Five spins coupled to three boson modes

X and Z are Pauli matrices, a string is a product of them, and a₁, a₂ and a₃ annihilate bosons. Enclose the lowest eigenvalue E₀ of
  (a) H = Z₁Z₅ − Z₃Z₅ − 3X₁ − X₂ − X₃ − 2X₄ − 3X₅ + a₁†a₁ + (a₁ + a₁†)(Z₁ + 2Z₃ + Z₄ + Z₅) + 4a₂†a₂ + (a₂ + a₂†)(2Z₂ + Z₅) + 2a₃†a₃ + (a₃ + a₃†)(2Z₃ + 2Z₄)
  (b) H = Z₁Z₅ − Z₃Z₅ − 2X₁ − 3X₂ − 4X₃ − 3X₄ − 4X₅ + a₁†a₁ + (a₁ + a₁†)(Z₁ + Z₃ + 2Z₄ + Z₅) + 2a₂†a₂ + (a₂ + a₂†)(2Z₂ − Z₅) + a₃†a₃ + (a₃ + a₃†)(Z₃ − Z₄)
  (c) H = −2Z₁Z₅ − Z₃Z₅ − 3X₁ − X₂ − 2X₃ − 3X₄ − 3X₅ + a₁†a₁ + (a₁ + a₁†)(Z₁ + 2Z₃ + 2Z₄ + Z₅) + a₂†a₂ + (a₂ + a₂†)(Z₂ + Z₅) + a₃†a₃ + (a₃ + a₃†)(Z₃ + 2Z₄)

Bounds are rounded outwards (lower ones down, upper ones up). Percentages come from the rounded numbers as printed.

(a) A mode of frequency ω that couples to a spin operator Q has ωa†a + (a + a†)Q = ω(a + Q/ω)†(a + Q/ω) − Q²/ω. The first term is nonnegative, and is dropped. Here Q²/ω is
  (Z₁ + 2Z₃ + Z₄ + Z₅)²/1 = 7 + 4Z₁Z₃ + 2Z₁Z₄ + 2Z₁Z₅ + 4Z₃Z₄ + 4Z₃Z₅ + 2Z₄Z₅, for a₁
  (2Z₂ + Z₅)²/4 = 5/4 + Z₂Z₅, for a₂
  (2Z₃ + 2Z₄)²/2 = 4 + 4Z₃Z₄, for a₃
so H ≥ −49/4 + K, with K = −Z₁Z₅ − 5Z₃Z₅ − 3X₁ − X₂ − X₃ − 2X₄ − 3X₅ − 4Z₁Z₃ − 2Z₁Z₄ − 8Z₃Z₄ − 2Z₄Z₅ − Z₂Z₅. On any set of mutually anticommuting strings P, Σ⟨P⟩² ≤ 1, because the operator Σ⟨P⟩P has the mean Σ⟨P⟩² and squares to that same number. These inequalities can be added with weights. The weighted sets
  6 × {X₁, Z₁Z₃}
  3 × {X₁, Z₁Z₄}
  4 × {X₃, Z₃Z₄}
  8 × {X₄, Z₃Z₄}
  2 × {Z₁Z₅, X₁}
  2 × {X₂, Z₂Z₅}
  8 × {Z₃Z₅, X₅}
  3 × {X₅, Z₄Z₅}
add up to 2⟨Z₁Z₅⟩² + 8⟨Z₃Z₅⟩² + 11⟨X₁⟩² + 2⟨X₂⟩² + 4⟨X₃⟩² + 8⟨X₄⟩² + 11⟨X₅⟩² + 6⟨Z₁Z₃⟩² + 3⟨Z₁Z₄⟩² + 12⟨Z₃Z₄⟩² + 3⟨Z₄Z₅⟩² + 2⟨Z₂Z₅⟩² ≤ 36. By Cauchy–Schwarz, with each squared coupling divided by its coefficient in that sum,
  ⟨K⟩² ≤ 36·(1/2 + 25/8 + 9/11 + 1/2 + 1/4 + 4/8 + 9/11 + 16/6 + 4/3 + 64/12 + 4/3 + 1/2) = 14001/22,
so E₀ ≥ −37.4772.

For an upper bound, give the spins (⟨Z⟩, ⟨X⟩) = (0.96, 0.28), (0.96, 0.28), (1, 0), (1, 0), (0.96, 0.28), so that ⟨Q⟩ is 4.92 for a₁, 2.88 for a₂ and 4 for a₃. A coherent state with a = −⟨Q⟩/ω adds −⟨Q⟩²/ω, and ⟨H⟩ = 0.96·0.96 − 0.96 − 3·0.28 − 0.28 − 3·0.28 − 24.2064 − 0.25·8.2944 − 0.5·16 = −36.2784.

Hence −37.4772 ≤ E₀ ≤ −36.2784, a gap of 3.3% of the trial energy's depth below the mean over all spin states with no bosons (at 0).

(b) Here Q²/ω is
  (Z₁ + Z₃ + 2Z₄ + Z₅)²/1 = 7 + 2Z₁Z₃ + 4Z₁Z₄ + 2Z₁Z₅ + 4Z₃Z₄ + 2Z₃Z₅ + 4Z₄Z₅, for a₁
  (2Z₂ − Z₅)²/2 = 5/2 − 2Z₂Z₅, for a₂
  (Z₃ − Z₄)²/1 = 2 − 2Z₃Z₄, for a₃
so H ≥ −23/2 + K, with K = −Z₁Z₅ − 3Z₃Z₅ − 2X₁ − 3X₂ − 4X₃ − 3X₄ − 4X₅ − 2Z₁Z₃ − 4Z₁Z₄ − 2Z₃Z₄ − 4Z₄Z₅ + 2Z₂Z₅. The weighted sets
  2 × {X₁, Z₁Z₃}
  4 × {X₄, Z₁Z₄}
  2 × {X₃, Z₃Z₄}
  1 × {Z₁Z₅, X₅}
  3 × {X₂, Z₂Z₅}
  3 × {Z₃Z₅, X₃}
  4 × {X₅, Z₄Z₅}
add up to ⟨Z₁Z₅⟩² + 3⟨Z₃Z₅⟩² + 2⟨X₁⟩² + 3⟨X₂⟩² + 5⟨X₃⟩² + 4⟨X₄⟩² + 5⟨X₅⟩² + 2⟨Z₁Z₃⟩² + 4⟨Z₁Z₄⟩² + 2⟨Z₃Z₄⟩² + 4⟨Z₄Z₅⟩² + 3⟨Z₂Z₅⟩² ≤ 19. By Cauchy–Schwarz,
  ⟨K⟩² ≤ 19·(1 + 9/3 + 4/2 + 9/3 + 16/5 + 9/4 + 16/5 + 4/2 + 16/4 + 4/2 + 16/4 + 4/3) = 35321/60,
so E₀ ≥ −35.7628.

For an upper bound, give the spins (⟨Z⟩, ⟨X⟩) = (−0.96, 0.28), (0.8, 0.6), (−0.96, 0.28), (−0.96, 0.28), (−0.96, 0.28), so that ⟨Q⟩ is −4.8 for a₁, 2.56 for a₂ and 0 for a₃. Then ⟨H⟩ = (−0.96)·(−0.96) − (−0.96)·(−0.96) − 2·0.28 − 3·0.6 − 4·0.28 − 3·0.28 − 4·0.28 − 23.04 − 0.5·6.5536 = −31.7568.

Hence −35.7628 ≤ E₀ ≤ −31.7568, a gap of 13% of the trial energy's depth below the mean over all spin states with no bosons (at 0).

(c) Here Q²/ω is
  (Z₁ + 2Z₃ + 2Z₄ + Z₅)²/1 = 10 + 4Z₁Z₃ + 4Z₁Z₄ + 2Z₁Z₅ + 8Z₃Z₄ + 4Z₃Z₅ + 4Z₄Z₅, for a₁
  (Z₂ + Z₅)²/1 = 2 + 2Z₂Z₅, for a₂
  (Z₃ + 2Z₄)²/1 = 5 + 4Z₃Z₄, for a₃
so H ≥ −17 + K, with K = −4Z₁Z₅ − 5Z₃Z₅ − 3X₁ − X₂ − 2X₃ − 3X₄ − 3X₅ − 4Z₁Z₃ − 4Z₁Z₄ − 12Z₃Z₄ − 4Z₄Z₅ − 2Z₂Z₅. The weighted sets
  4 × {X₁, Z₁Z₃}
  4 × {X₁, Z₁Z₄}
  6 × {X₃, Z₃Z₄}
  6 × {X₄, Z₃Z₄}
  1 × {Z₁Z₅, X₁}
  3 × {Z₁Z₅, X₅}
  2 × {X₂, Z₂Z₅}
  5 × {Z₃Z₅, X₅}
  3 × {X₄, Z₄Z₅}
  1 × {X₅, Z₄Z₅}
add up to 4⟨Z₁Z₅⟩² + 5⟨Z₃Z₅⟩² + 9⟨X₁⟩² + 2⟨X₂⟩² + 6⟨X₃⟩² + 9⟨X₄⟩² + 9⟨X₅⟩² + 4⟨Z₁Z₃⟩² + 4⟨Z₁Z₄⟩² + 12⟨Z₃Z₄⟩² + 4⟨Z₄Z₅⟩² + 2⟨Z₂Z₅⟩² ≤ 35. By Cauchy–Schwarz,
  ⟨K⟩² ≤ 35·(16/4 + 25/5 + 9/9 + 1/2 + 4/6 + 9/9 + 9/9 + 16/4 + 16/4 + 144/12 + 16/4 + 4/2) = 8225/6,
so E₀ ≥ −54.0248.

For an upper bound, give the spins (⟨Z⟩, ⟨X⟩) = (0.96, 0.28), (0.96, 0.28), (1, 0), (1, 0), (0.96, 0.28), so that ⟨Q⟩ is 5.92 for a₁, 1.92 for a₂ and 3 for a₃. Then ⟨H⟩ = −2·0.96·0.96 − 0.96 − 3·0.28 − 0.28 − 3·0.28 − 35.0464 − 3.6864 − 9 = −52.496.

Hence −54.0248 ≤ E₀ ≤ −52.496, a gap of 2.9% of the trial energy's depth below the mean over all spin states with no bosons (at 0).